Sums of squares for the gap of a 5-state chain with a matrix-product ground state

On an infinite chain with the states |0⟩, |1⟩, |2⟩, |3⟩, |4⟩, Ω has amplitudes ⋯A(s₁)A(s₂)⋯, where
A(0) = [[0,0,1], [1,0,0], [0,1,0]]
A(1) = [[3,0,0], [0,1,0], [0,0,3]]
A(2) = [[0,0,0], [2,0,0], [0,1,0]]
A(3) = [[0,1,0], [0,0,2], [−1,0,0]]
A(4) = [[0,2,0], [0,0,−1], [2,0,0]]
In H = Σhᵢ, each h projects 2 adjacent sites on the kernel of their density matrix in Ω. Bound the bulk gap Δ.

All bounds are rounded outwards (lower ones down, upper ones up). The percentage after “at least” comes from the printed bounds, and is rounded down.

The entries of A(s₁)A(s₂) give the 2-site states that occur in Ω:
(1,1): −|03⟩ + 2|04⟩ + 9|11⟩ + |30⟩ + 2|32⟩ + 2|40⟩ + 4|42⟩
(1,2): |00⟩ + |02⟩ + 3|13⟩ + 6|14⟩ + |31⟩ + 2|41⟩
(1,3): 3|01⟩ + 3|10⟩ + 2|33⟩ − |34⟩ + 4|43⟩ − 2|44⟩
(2,1): 3|01⟩ + |10⟩ + 2|12⟩ + 6|21⟩ − 2|33⟩ + 4|34⟩ + |43⟩ − 2|44⟩
(2,2): |03⟩ + 2|04⟩ + |11⟩ + 2|23⟩ + 4|24⟩ + 2|30⟩ + 2|32⟩ − |40⟩ − |42⟩
(2,3): |00⟩ + 2|13⟩ − |14⟩ + 2|20⟩ + 6|31⟩ − 3|41⟩
(3,1): |00⟩ + 2|02⟩ − 3|13⟩ + 6|14⟩ + |20⟩ + 2|22⟩ − 3|31⟩ + 6|41⟩
(3,2): |01⟩ + 3|10⟩ + 3|12⟩ + |21⟩ − |33⟩ − 2|34⟩ + 2|43⟩ + 4|44⟩
(3,3): 2|03⟩ − |04⟩ + 9|11⟩ + 2|23⟩ − |24⟩ − |30⟩ + 2|40⟩
They span 9 of 25 dimensions. Products of length 2 span all 3×3 matrices and 3 sites have exactly 9 zero-energy states. So on any longer stretch those differ only by their end indices, and Ω is the infinite chain's only one. The range of h, split into the parts P that it does not mix, is the orthogonal complement, spanned by these vectors:
P₁: |00⟩ − |02⟩ − |13⟩ − |20⟩ − 2|22⟩ + |31⟩ + |41⟩; 3|00⟩ − |31⟩ − |41⟩; 2|02⟩ − |13⟩ − 2|20⟩ − |22⟩ + |31⟩; 2|00⟩ − |02⟩ + |13⟩ − |14⟩ − |20⟩ + 2|22⟩ + |41⟩; |00⟩ + 3|02⟩ + |13⟩ − |14⟩ + |20⟩ − |22⟩ − |31⟩
P₂: |10⟩ − |33⟩ − |34⟩ − |43⟩ − |44⟩; |01⟩ − 2|10⟩ − |33⟩ − |34⟩ + |43⟩; 2|01⟩ − |10⟩ − |12⟩ + |21⟩ + |33⟩ − |34⟩ − |43⟩ + |44⟩; |01⟩ − 2|12⟩ − |21⟩ − 2|33⟩ + |34⟩ + |43⟩ + |44⟩; 2|01⟩ − |10⟩ + 4|12⟩ − 3|21⟩ + |34⟩ − |43⟩ − |44⟩
P₃: |23⟩ − |32⟩ − |40⟩ + |42⟩; 2|03⟩ − |23⟩ − |40⟩ + |42⟩; |03⟩ + 2|04⟩ − |24⟩ − |30⟩ − |40⟩; |04⟩ − |24⟩ + 2|30⟩ − |32⟩ + |40⟩ − |42⟩; |11⟩ − 2|23⟩ + |30⟩ − |32⟩ − 2|40⟩ − |42⟩; |03⟩ + 2|04⟩ − |23⟩ + |24⟩ − |30⟩ − 2|32⟩ + |40⟩

The transfer map E(X) = ΣA(s)XA(s)ᵀ is [[9,5,1], [5,1,5], [5,2,9]] on X₁₁,X₂₂,X₃₃ and [[3,0,1], [3,3,−4], [3,1,9]] on X₁₂,X₂₃,X₃₁ (likewise transposed). From (x³ − 15x² + 64x − 87)²(x³ − 19x² + 59x + 104) = 0 its top eigenvalue is λ = 14.40, with left eigenvector L = diag(1, 0.4649, 0.6155) and right R = diag(1, 0.8335, 1.234). The next in modulus is 8.92, so the correlation length is 2.09.

One site has density matrix [[0.0715,0,0.0467,0,0], [0,0.5247,0,0,0], [0.0467,0,0.0767,0,0], [0,0,0,0.1211,−0.0230], [0,0,0,−0.0230,0.2060]]. A single mode Σₓe^(ikx)(Oₓ − ⟨O⟩)Ω is orthogonal to Ω, so Δ is at most its energy f/S, where f and S are the Fourier sums over all x of ⟨O₀†HOₓ⟩ and of the connected Cₓ = ⟨O₀†Oₓ⟩. Cₓ and S come from unrounded values. The 9 best distinct bounds from the |s⟩⟨t|, with k the best multiple of π/2 or π/3 for each O:
O | ⟨O⟩ | C₀, C₁, C₂ | f | k | S | Δ ≤
|1⟩⟨0| | 0 | 0.0715, 0.0315, 0.0202 | 0.0424 + 0.00112 cos k | 0 | 0.230 | 0.190
|1⟩⟨1| | 0.525 | 0.249, 0.0456, −0.00618 | 0.2185 − 0.02383 cos k | 0 | 0.3264 | 0.597
|1⟩⟨2| | 0 | 0.0767, 0.0160, 0.00851 | 0.05943 − 0.0009875 cos k | 0 | 0.1226 | 0.477
|1⟩⟨3| | 0 | 0.121, 0.0335, 0.0100 | 0.09294 + 0.01850 cos k | 0 | 0.2227 | 0.501
|1⟩⟨4| | 0 | 0.206, 0.0761, 0.0443 | 0.1239 − 0.01075 cos k | 0 | 0.5895 | 0.192
|3⟩⟨0| | 0 | 0.0715, −0.00392, 0.00139 | 0.0688 − 0.0104 cos k | 0 | 0.0703 | 0.831
|3⟩⟨1| | 0 | 0.525, 0.0335, 0.0100 | 0.495 − 0.00781 cos k | 0 | 0.626 | 0.779
|4⟩⟨0| | 0 | 0.0715, 0.00383, −0.00272 | 0.0656 − 0.0132 cos k | π/3 | 0.0819 | 0.721
|4⟩⟨1| | 0 | 0.525, 0.0761, 0.0443 | 0.476 − 0.152 cos k | 0 | 0.908 | 0.357
Optimizing a plane wave of one tensor B that replaces the A's on 1, 2, 3 sites (36, 180, 900 parameters, 7 s) gives Δ ≤ 0.0488, 0.0424, 0.0413 at k = 0.

Lower bounds. Let εₘ be the least nonzero level of m consecutive terms with open ends. Terms more than 1 apart commute, so their products are ≥ 0, and ‖h‖ ≤ 1. Squaring the block and adding its translates, as Knabe did, then gives Δ ≥ (mεₘ − 1)/(m − 1), which no length below makes positive. More flexibly, a semidefinite program makes Σᵢⱼhᵢhⱼ/(m − |i − j|) − γΣhᵢ/m + Y⊗1 − 1⊗Y ≥ 0 on the block, where Y acts on the excited states of m − 1 terms, within each class of strings that they connect. Over all translates Y cancels and only distant products are missing, so H² ≥ γH and Δ ≥ γ.
m | largest matrix | εₘ ≥ | unknowns in Y | γ | seconds
2 | 42 | 0.0945 | 51 | fails (≈ −0.52) | 0.08
3 | 209 | 0.0779 | 2301 | fails (≈ −0.010) | 6

So Δ ≤ 0.0413, and none of these lower bounds is positive. The level ε₃ exceeds Δ by at least 88%. A ring of 6 sites has gap 0.0420 (uncertified), but these bounds are for the infinite chain.